Raising a lower bound with batches of operators: 9 electrons in 7 orbitals of H₃C···CH₃···SH with C1 2.72 Å from C5 and 1.91 Å from S

The reacting complex H₃C···CH₃···SH, with C1 2.72 Å from C5 and 1.91 Å from S, in a straight line. Bond lengths in Å: C5–H7 1.08. We keep 9 electrons in 7 atom-centred combinations of ROHF/6-31G* orbitals of the doublet, and freeze the other 26. They are 1 = sp(S), 2 = sp(C5→H7), 3 = s(H7), 4 = sp(C1→S), 5 = sp(S→C1), 6 = p(S), 7 = sp(C5).

Let a_p and b_p remove an up and a down electron from orbital p, and E_pq = a_p†a_q + b_p†b_q. Then H = Σ h_pq E_pq + ½ Σ (pq|rs) (E_pq E_rs − δ_qr E_ps) is defined by these rounded integrals, with h_pq = h_qp and (pq|rs) = (qp|rs) = (rs|pq). Any others are set to zero. That can drop small repulsion integrals. With that and the rounding, this H is only a model of the active space. Energies are in millihartree.
h11 = −3079, h22 = −2243, h33 = −1882, h44 = −2522, h55 = −2954, h66 = −2717, h77 = −2122, h12 = 1, h13 = −1, h14 = −65, h15 = −236, h16 = −2, h17 = −2, h23 = −433, h25 = 1, h26 = 1, h27 = −93, h34 = 3, h35 = −1, h36 = −1, h37 = 7, h45 = −320, h46 = −1, h47 = 32, h56 = −1, h57 = −5
(11|11) = 573, (11|22) = 105, (11|33) = 96, (11|44) = 265, (11|55) = 456, (11|66) = 452, (11|77) = 115, (22|22) = 797, (22|33) = 497, (22|44) = 178, (22|55) = 121, (22|66) = 111, (22|77) = 570, (33|33) = 818, (33|44) = 151, (33|55) = 109, (33|66) = 101, (33|77) = 354, (44|44) = 720, (44|55) = 389, (44|66) = 287, (44|77) = 210, (55|55) = 578, (55|66) = 445, (55|77) = 134, (66|66) = 463, (66|77) = 121, (77|77) = 604
(14|14) = 4, (15|15) = 60, (16|16) = 82, (23|23) = 14, (27|27) = 55, (37|37) = 7, (45|45) = 16, (46|46) = 2, (47|47) = 2, (56|56) = 37
(11|14) = 14, (11|15) = −12, (11|27) = 3, (11|37) = 2, (11|45) = −5, (11|47) = 3, (22|14) = −5, (22|15) = 8, (22|17) = −2, (22|23) = 8, (22|26) = 2, (22|27) = 7, (22|45) = −3, (22|47) = 3, (22|57) = −4, (33|14) = −4, (33|15) = 6, (33|16) = 2, (33|23) = 23, (33|34) = 3, (33|37) = −26, (44|14) = −29, (44|15) = 49, (44|24) = 2, (44|27) = 11, (44|34) = 2, (44|37) = 6, (44|45) = 17, (44|47) = 16, (55|15) = 57, (55|27) = 5, (55|37) = 3, (55|45) = 30, (55|47) = 7, (66|14) = 4, (66|15) = 19, (66|27) = 4, (66|37) = 3, (66|45) = 8, (66|47) = 4, (77|14) = −7, (77|15) = 10, (77|17) = −2, (77|23) = −12, (77|27) = 20, (77|37) = 14, (77|45) = −4, (77|57) = −3
(14|15) = −10, (15|45) = 14, (16|46) = 3, (16|56) = 23, (23|27) = 2, (23|37) = −3, (46|56) = 2

E₀ is the lowest energy of this finite-basis H for 9 electrons with total spin 1/2. ⟨H⟩ is linear in the moments γ_pq = ⟨E_pq⟩ and Γ(pq|rs) = ⟨E_pq E_rs⟩ − δ_qr γ_ps, the spin-free one- and two-electron reduced density matrices (RDMs). As H is real, we can take the state to be real, with γ_pq = γ_qp and Γ(pq|rs) = Γ(rs|pq) = Γ(qp|sr). Minimizing ⟨H⟩ over all values of the moments that meet a chosen set of necessary conditions is a semidefinite program, and gives a lower bound (the variational 2-RDM method, or bootstrap).

Our operators are the excitations E_pq, the triplet excitations M_pq = √6 b_p†a_q, the singlet pairs S_pq = b_q a_p + b_p a_q, the triplet pairs T_pq = √6 a_q a_p, the hole pairs S† and T†, and c_p = √2 a_p and c†. The square roots only clear fractions. Averaging a state over all directions of its spin leaves γ and Γ unchanged, so we always do so, for trial states too. Then γ and Γ determine the averages of our operators' products, through ⟨a_p†a_q⟩ = γ_pq/2, ⟨a_p†b_r†b_s a_q⟩ = [2Γ(pq|rs) + Γ(ps|rq)]/6 and ⟨a_p†a_r†a_s a_q⟩ = [Γ(pq|rs) − Γ(ps|rq)]/6, and the same with a and b exchanged.

The N-representability conditions that we impose are:
- Sum rules, two for the number of electrons and one for the total spin: Σ γ_pp = 9, Σ_r Γ(pq|rr) = 8γ_pq and Σ Γ(pq|qp) = −24.
- The square O†O has ⟨O†O⟩ ≥ 0 for every real combination O of the operators in a chosen basis, so that their moment matrix ⟨A†B⟩ is positive semidefinite. It has a block for each type of operator, and the constant 1 counts as type E. Complete blocks give the P (S, T), Q (S†, T†) and G (E, M) conditions.

For a cubic operator O, the three-body terms cancel in the anticommutator {O†, O} = O†O + OO†, which we take as its square. So ⟨{O†, O}⟩ ≥ 0 is one more condition on the same moments (Erdahl). Cubic operators in the basis get blocks of their own, with entries ⟨{A†, B}⟩. The blocks Ec and Ma hold the products E_pq c_r (spin 1/2) and M_pq a_r (spin 3/2), and if complete they give the T2 condition. Sc and Ta hold S_pq c_r (spin 1/2) and T_pq a_r (spin 3/2), and give T1. Not all are independent, as S_pq c_r + S_qr c_p + S_rp c_q = 0.

This H is small enough to diagonalize, so we do that first. To make a trial state, we take the main kets of the exact lowest state, and optimize and round their amplitudes. This trial state, which we don't normalize, gives an upper bound. In its kets, pq creates the singlet pair a_p†b_q† + a_q†b_p†, pp creates a_p†b_p†, and a lone p creates a_p†.
ψ = 200|11 23 45 66 7⟩ + 184|11 22 45 66 7⟩ + 174|11 23 55 66 7⟩ + 162|11 22 55 66 7⟩ + 149|11 23 44 66 7⟩ + 143|11 33 45 66 7⟩ + 136|11 22 44 66 7⟩ + 123|11 33 55 66 7⟩ + 108|11 33 44 66 7⟩ + 27|11 22 44 66 5⟩ − 26|11 22 55 66 4⟩ + 25|11 23 44 66 5⟩ − 23|11 23 55 66 4⟩ − 19|11 22 45 66 3⟩ − 17|11 22 55 66 3⟩ + 16|11 23 66 77 5⟩ + 16|11 33 44 66 5⟩ − 15|11 33 55 66 4⟩ − 14|11 22 44 66 3⟩ + 13|11 22 66 77 5⟩ + 13|11 23 66 77 4⟩ + 13|11 33 66 77 5⟩ + 12|11 33 45 66 2⟩ + 11|11 22 66 77 4⟩ + 11|11 33 55 66 2⟩ + 11|11 33 66 77 4⟩ + 10|11 27 45 66 3⟩ + 9|11 27 55 66 3⟩ + 9|11 33 44 66 2⟩ − 9|23 44 55 66 7⟩ + 8|11 27 44 66 3⟩ − 8|22 44 55 66 7⟩ − 7|11 45 66 77 3⟩ − 7|11 55 66 77 3⟩ − 7|33 44 55 66 7⟩ − 6|14 23 55 66 7⟩ − 5|11 22 47 66 5⟩ − 5|11 23 44 55 7⟩ − 5|11 23 47 66 5⟩ − 5|14 22 55 66 7⟩ − 5|14 33 55 66 7⟩ − 5|15 22 44 66 7⟩ − 5|15 23 44 66 7⟩ − 5|23 55 66 77 1⟩ − 4|11 22 44 55 7⟩ − 4|11 33 44 55 7⟩ − 4|11 33 47 66 5⟩ − 4|11 44 66 77 3⟩ − 4|15 33 44 66 7⟩ − 4|22 55 66 77 1⟩ − 4|23 45 66 77 1⟩ − 4|33 55 66 77 1⟩ − 3|11 55 66 77 2⟩ − 3|22 45 66 77 1⟩ − 3|33 45 66 77 1⟩ − 2|11 45 66 77 2⟩ − 2|22 44 66 77 1⟩ − 2|23 44 66 77 1⟩ − 2|33 44 66 77 1⟩ − |11 44 57 66 3⟩ + |11 47 55 66 3⟩ + |17 23 44 66 5⟩ + |22 47 55 66 1⟩ + |23 47 55 66 1⟩
Its energy is U ≈ −15026.223, and its correlation energy, counted from the determinant of its most occupied natural orbitals, is 31. The orbitals hold 2.00, 1.11, 0.90, 0.94, 1.06, 2.00 and 0.99 electrons. By the gap we mean U minus the lower bound, and by a gain or loss a rise or fall of the lower bound. We also use E₀ to judge our progress and decide when to stop.

We start with every linear and quadratic operator in the basis. The bound is then −15028.130.

For a large molecule, one solve for each operator is too slow, so here we add batches of up to 7. A candidate is an operator or small group that would give its block a negative eigenvalue at the minimizer, and its square is that of the lowest eigenvector. In each round we shortlist up to 80 candidates, by cheap estimates that use ψ. Choices are made before rounding, and ties or very near ties are broken arbitrarily. Gains, losses and computed bounds follow from the rounded gaps, so a very small gain or loss shows as zero. Moments, matrix entries, weights and other diagnostics are each rounded from unrounded values, so they can disagree in the last digits, or show as zero when small. Numbers are computed in floating point unless they are called proved. Proved bounds are rounded outwards, and the windows between them come from the printed numbers, as do percentages. By the minimizer we mean the optimal moments, taken near their analytic centre if they aren't unique.

If a square averages to −v at the minimizer, forcing it up to zero should raise the bound by about kv²/2, where k is its stiffness. A new operator often gains more than that, since it allows other squares too. One extra solve gives the stiffness of every square: 1/k = gᵀ(∇²Φ)⁻¹g, where g is the gradient of that average with respect to the independent moments, and Φ = −μ Σ log det is the interior-point solver's barrier, summed over the blocks and scalar inequalities, at the central path's point with μ = gap/200.

Candidates can overlap, if they push the minimizer the same way. With C_ij = g_iᵀ(∇²Φ)⁻¹g_j, the overlap of two is C_ij/√(C_ii C_jj), and a batch's joint estimate is the maximum of w·v − wᵀCw/2 over weights w ≥ 0. We fill batches in several ways: by violation per operator, by estimate per operator, by whatever adds most to the joint estimate per operator, and by estimate within each of the two most promising blocks, if that gives a full batch that is new. To offset the factors √6, we divide the violations in blocks Ma and Ta by 1.5 before comparing them. We then solve again for each batch and keep the best. The gains of single candidates and pairs are shown only for comparison, and the pairs are mostly those with the lowest and highest overlaps.

The dual solution is a certificate: it writes ⟨H⟩ as the bound plus nonnegative terms, such as weighted squares. A term's slack is its value in ψ, so the slacks add up to the gap and show where the bound, or ψ, falls short. In a tight certificate, an operator's square can therefore have a large weight only if the operator nearly annihilates ψ. A certificate's split into squares isn't unique, so squares that we quote in different places can come from different splits.

Round 1. The gap is 1.907.
The candidates in any of the batches:
add | lowest eigenvector of the enlarged matrix | eigenvalue −v | eigenvector's square in ψ | k | kv²/2 | gain
E72c3, E73c2 | 0.8 E72c3 − 0.6 E73c2 | −0.016 | 0.015 | 1500 | 0.19 | 0.144
M22a3, M22a7, M32a7, M73a7 | M22a3 + 0.05 M73a7 − 0.03 M32a7 + 0.03 M22a7 | −0.0084 | 0.0035 | 17000 | 0.60 | 0.568
M23a7, M32a3, M72a3 | 0.9 M32a3 − 0.4 M72a3 − 0.07 M23a7 | −0.0020 | 0.0062 | 14000 | 0.028 | 0.033
S22c3, S22c7, S47c2 | S22c3 + 0.09 S22c7 − 0.07 S47c2 | −0.0058 | 0.0069 | 3100 | 0.052 | 0.074
S23c7, S27c3 | 0.9 S27c3 + 0.4 S23c7 | −0.012 | 0.0013 | 10000 | 0.72 | 0.405
S27c3, S37c2 | 0.8 S27c3 − 0.6 S37c2 | −0.028 | 0.0023 | 1900 | 0.74 | 0.405
T45a7 | T45a7 | −0.00069 | 0.0040 | 2600 | 0.001 | 0.001
Some pairs of them:
one | other | overlap | gain from both
E72c3, E73c2 | S23c7, S27c3 | 0.90 | 0.405
E72c3, E73c2 | S27c3, S37c2 | 0.89 | 0.405
M22a3, M22a7, M32a7, M73a7 | T45a7 | −0.45 | 0.611
The batches:
filled by | candidates | sum of estimates | joint estimate | gain
most violated | S27c3, S37c2; E72c3, E73c2; S22c3, S22c7, S47c2 | 0.982 | 1.0 | 0.467
highest estimates | S23c7, S27c3; M22a3, M22a7, M32a7, M73a7; T45a7 | 1.321 | 1.3 | 0.765
best joint estimate | S23c7, S27c3; M22a3, M22a7, M32a7, M73a7; T45a7 | 1.321 | 1.3 | 0.765
block Ma only | M22a3, M22a7, M32a7, M73a7; M23a7, M32a3, M72a3 | 0.628 | 0.58 | 0.613
We keep M22a3, M22a7, M32a7, M73a7, S23c7, S27c3 and T45a7. The new certificate has M73a7 in the square of M22a3 + 0.04 M73a7 + 0.03 M22a7 − 0.03 M32a7, with weight 87, and its cross terms with M73a7 supply 14 of the coefficient 55 of Γ(27|72) in ⟨H⟩.

Round 2. The gap is 1.142.
The candidates in any of the batches:
add | eigenvector | −v | in ψ | k | kv²/2 | gain
M22a5 | M22a3 + 0.04 M73a7 + 0.03 M22a7 + 0.007 M22a5 + … | −0.000082 | 0.0024 | 630000 | 0.002 | 0.005
M32a3 | 0.9 M22a3 − 0.5 M32a3 − 0.06 M32a7 + 0.04 M22a7 + … | −0.0016 | 0.0028 | 16000 | 0.020 | 0.034
M33a5 | M22a3 + 0.04 M73a7 + 0.03 M22a7 − 0.006 M33a5 + … | −0.000064 | 0.0024 | 690000 | 0.001 | 0.004
M33a7 | 0.7 M33a7 + 0.6 M22a7 + 0.4 M22a3 + 0.05 M73a7 + … | −0.0036 | 0.0012 | 17000 | 0.11 | 0.170
M42a3 | 0.9 M22a3 + 0.3 M42a3 + 0.05 M73a7 − 0.03 M32a7 + … | −0.00095 | 0.0035 | 9300 | 0.004 | 0.009
M52a3 | M22a3 − 0.2 M52a3 + 0.04 M73a7 − 0.03 M32a7 + … | −0.00040 | 0.0028 | 19000 | 0.002 | 0.004
M72a3 | M22a3 − 0.2 M72a3 + 0.04 M73a7 + 0.03 M22a7 + … | −0.00019 | 0.0025 | 59000 | 0.001 | 0.003
S22c3, S33c7 | 0.9 S22c3 + 0.4 S27c3 + 0.2 S23c7 + 0.07 S33c7 | −0.0019 | 0.00021 | 10000 | 0.018 | 0.037
S34c7 | 0.9 S27c3 + 0.4 S23c7 − 0.025 S34c7 | −0.00061 | 0.0010 | 60000 | 0.011 | 0.014
S44c2, S44c3, S45c2, S55c3 | 0.7 S45c2 − 0.5 S44c3 − 0.4 S55c3 + 0.1 S27c3 + … | −0.0085 | 0.058 | 55 | 0.002 | 0.005
S47c3 | 0.9 S27c3 + 0.4 S23c7 + 0.03 S47c3 | −0.0012 | 0.0016 | 19000 | 0.014 | 0.023
S57c3 | 0.9 S27c3 + 0.4 S23c7 − 0.03 S57c3 | −0.00066 | 0.0010 | 27000 | 0.006 | 0.010
S77c2 | 0.9 S27c3 + 0.4 S23c7 − 0.2 S77c2 | −0.0015 | 0.0018 | 12000 | 0.014 | 0.024
T23a7 | T23a7 − 0.07 T45a7 | −0.0025 | 0.00003 | 26000 | 0.081 | 0.145
Some pairs of them:
one | other | overlap | gain from both
M22a5 | M33a5 | 1.00 | 0.010
M22a5 | S34c7 | −0.05 | 0.019
S34c7 | S47c3 | 0.93 | 0.024
S34c7 | T23a7 | −0.62 | 0.276
The batches:
filled by | candidates | sum of estimates | joint estimate | gain
most violated | M33a7; S44c2, S44c3, S45c2, S55c3; T23a7; S77c2 | 0.207 | 0.19 | 0.308
highest estimates | M33a7; T23a7; M32a3; S47c3; S77c2; S34c7; S57c3 | 0.256 | 0.26 | 0.326
best joint estimate | M33a7; S34c7; T23a7; S22c3, S33c7; S57c3; M22a5 | 0.228 | 0.29 | 0.381
block Ma only | M33a7; M32a3; M42a3; M22a5; M52a3; M33a5; M72a3 | 0.140 | 0.12 | 0.213
We keep M22a5, M33a7, S22c3, S33c7, S34c7, S57c3 and T23a7.

Round 3. The gap is 0.761.
The candidates in any of the batches:
add | eigenvector | −v | in ψ | k | kv²/2 | gain
M24a5 | 0.6 M22a3 + 0.6 M33a7 + 0.6 M22a7 − 0.1 M24a5 + … | −0.00036 | 0.0011 | 19000 | 0.001 | 0.002
M24a7 | 0.6 M22a3 + 0.6 M33a7 + 0.6 M22a7 − 0.01 M24a7 + … | −0.00014 | 0.00090 | 280000 | 0.003 | 0.004
M35a7 | 0.6 M22a3 + 0.6 M33a7 + 0.5 M22a7 + 0.01 M35a7 + … | −0.00015 | 0.00091 | 290000 | 0.003 | 0.005
M42a7 | 0.6 M22a3 + 0.6 M33a7 + 0.5 M22a7 − 0.011 M42a7 + … | −0.00017 | 0.00093 | 240000 | 0.003 | 0.005
M53a7 | 0.6 M22a3 + 0.6 M33a7 + 0.5 M22a7 + 0.012 M53a7 + … | −0.00019 | 0.00094 | 210000 | 0.004 | 0.006
M72a3 | 0.6 M33a7 + 0.6 M22a7 + 0.5 M22a3 + 0.2 M72a3 + … | −0.00063 | 0.00016 | 250000 | 0.050 | 0.037
M72a7 | 0.6 M33a7 + 0.6 M22a7 + 0.5 M22a3 − 0.017 M72a7 + … | −0.00073 | 0.00012 | 210000 | 0.056 | 0.040
S22c6 | S22c3 + 0.08 S33c7 + 0.06 S23c7 − 0.01 S22c6 + … | −0.00019 | 0.00077 | 230000 | 0.004 | 0.008
S22c7 | 0.7 S27c3 + 0.4 S22c7 − 0.4 S33c7 + 0.3 S23c7 + … | −0.0029 | 0.00067 | 540 | 0.002 | 0.005
S24c7 | 0.8 S27c3 − 0.4 S22c3 + 0.4 S23c7 − 0.022 S24c7 + … | −0.00034 | 0.00070 | 260000 | 0.015 | 0.023
S27c4 | 0.9 S27c3 + 0.4 S23c7 + 0.2 S22c3 − 0.013 S27c4 + … | −0.00011 | 0.00049 | 1600000 | 0.010 | 0.013
S33c2 | 0.8 S22c3 − 0.6 S33c2 + 0.08 S33c7 + 0.05 S23c7 + … | −0.0020 | 0.00062 | 13000 | 0.026 | 0.031
S33c5 | S22c3 + 0.08 S33c7 + 0.07 S23c7 + 0.014 S33c5 + … | −0.00032 | 0.00062 | 190000 | 0.010 | 0.013
S37c4 | 0.7 S27c3 + 0.6 S22c3 + 0.4 S23c7 − 0.02 S37c4 + … | −0.00033 | 0.00077 | 150000 | 0.008 | 0.022
S44c7, S47c5, S55c7, S57c4 | 0.6 S57c4 − 0.5 S44c7 + 0.5 S55c7 − 0.4 S47c5 + … | −0.018 | 0.0059 | 81 | 0.013 | 0.013
S47c2 | 0.8 S27c3 + 0.4 S23c7 − 0.3 S57c3 + 0.3 S47c2 + … | −0.0077 | 0.0094 | 1000 | 0.030 | 0.044
S77c2 | 0.8 S27c3 + 0.5 S22c3 + 0.4 S23c7 − 0.1 S77c2 + … | −0.00035 | 0.00081 | 74000 | 0.005 | 0.015
S77c3 | 0.8 S27c3 + 0.4 S23c7 − 0.4 S77c3 − 0.2 S22c3 + … | −0.0018 | 0.0014 | 9900 | 0.016 | 0.036
T34a7 | T23a7 − 0.06 T45a7 + 0.021 T34a7 | −0.00063 | 0.00058 | 110000 | 0.022 | 0.040
Some pairs of them:
one | other | overlap | gain from both
M24a7 | M35a7 | 0.88 | 0.005
M24a7 | S44c7, S47c5, S55c7, S57c4 | 0.04 | 0.016
M42a7 | M53a7 | 0.86 | 0.006
S44c7, S47c5, S55c7, S57c4 | S77c3 | −0.27 | 0.063
The batches:
filled by | candidates | sum of estimates | joint estimate | gain
most violated | S47c2; S44c7, S47c5, S55c7, S57c4; S22c7; S33c2 | 0.071 | 0.074 | 0.085
highest estimates | M72a7; M72a3; S47c2; S33c2; T34a7; S77c3; S24c7 | 0.215 | 0.16 | 0.140
best joint estimate | M72a7; S33c2; S77c2; S47c2; T34a7; M72a3; S22c6 | 0.193 | 0.17 | 0.163
block Sc only | S47c2; S33c2; S77c3; S24c7; S33c5; S27c4; S37c4 | 0.115 | 0.071 | 0.113
block Ma only | M72a7; M72a3; M53a7; M42a7; M35a7; M24a7; M24a5 | 0.120 | 0.063 | 0.076
We keep M72a3, M72a7, S22c6, S33c2, S47c2, S77c2 and T34a7.

With 21 operators added, the bound is −15026.821 and the gap is 0.598. We stop here, because none of the batches that we try next would close even a twentieth of the gap.

To judge what completing one block would gain, we can add up kv²/2 over the negative eigenvectors that it would have at the last minimizer:
block | lowest eigenvalue | Σ kv²/2 | gain
Ma | −0.037 | 0.10 | 0.165
Sc | −0.041 | 0.11 | 0.170
Ta | −0.0046 | 0.006 | 0.014
Completing every cubic block would leave a gap of 0.235.

Call an orbital full if it holds over 1.5 electrons in ψ, empty if under 0.5, and otherwise half-full. This is what the bound loses when a whole class of operators is taken out of the basis, leaving aside the constant and any linear operators:
block | takes electrons from | puts them into | operators | loss
Ma | half-full, half-full | half-full | 8 | 0.035
Sc | half-full, half-full, half-full | – | 9 | 0.648
Sc | full, half-full, half-full | – | 1 | 0.009
Ta | half-full, half-full, half-full | – | 3 | 0.006

The sum-of-squares certificate for the conditions that we chose, rounded to rational numbers and verified in exact arithmetic, proves E₀ ≥ −15026.821. These are some of its main squares:
weight | operator | slack
507 | E33 + 0.33 E23 + 0.28 E22 − 1.17 + … | 0.11
312 | E22 + 0.55 E77 − 0.47 E23 − 1.2 + … | 0.06
59 | S23 − 0.61 S33 − 0.58 S22 + 0.17 S27 + … | 0.01
58 | M55 − 0.78 M54 + 0.67 M45 − 0.15 M44 + … | 0.06
133 | S27c3 + 0.46 S23c7 + 0.1 S22c3 − 0.03 S77c2 + … | 0.04
33 | M33a7 + 0.97 M22a7 + 0.81 M22a3 + 0.22 M72a3 + … | 0.01
The operator M55 − 1.1 M54 takes an electron from the antibonding combination of sp(S→C1) and sp(C1→S), φ5 − 1.1φ4 (where φ_p is orbital p), which holds only 0.04 electrons. So its square averages to only 0.10 in ψ, against 1.8 for M55 alone.
To see why S27c3 and S23c7 go together, note that S27c3|11 23 45 66 7⟩ = −0.5 S23c7|11 23 45 66 7⟩ and S27c3|11 27 45 66 3⟩ = S23c7|11 23 45 66 7⟩. In ψ, |11 23 45 66 7⟩ and |11 27 45 66 3⟩ have amplitudes 200 and 10, so they cancel in S27c3 + 0.45 S23c7. Its square averages to 0.0004 in ψ, against 0.49 for S27c3 alone.
Note that M33a7|11 23 45 66 7⟩ = −M22a7|11 23 45 66 7⟩ and M33a7|11 27 45 66 3⟩ = M22a7|11 23 45 66 7⟩. In ψ, |11 23 45 66 7⟩ and |11 27 45 66 3⟩ have amplitudes 200 and 10, so they cancel in M33a7 + 0.95 M22a7. Its square averages to 0.012 in ψ, against 1.7 for M33a7 alone.

With the trial state, we have proved −15026.821 ≤ E₀ ≤ −15026.222, a window of 0.599, or 1.9% of ψ's correlation energy. Our earlier diagonalization gave E₀ ≈ −15026.394, so the lower bound is off by 0.427 and the upper by 0.172.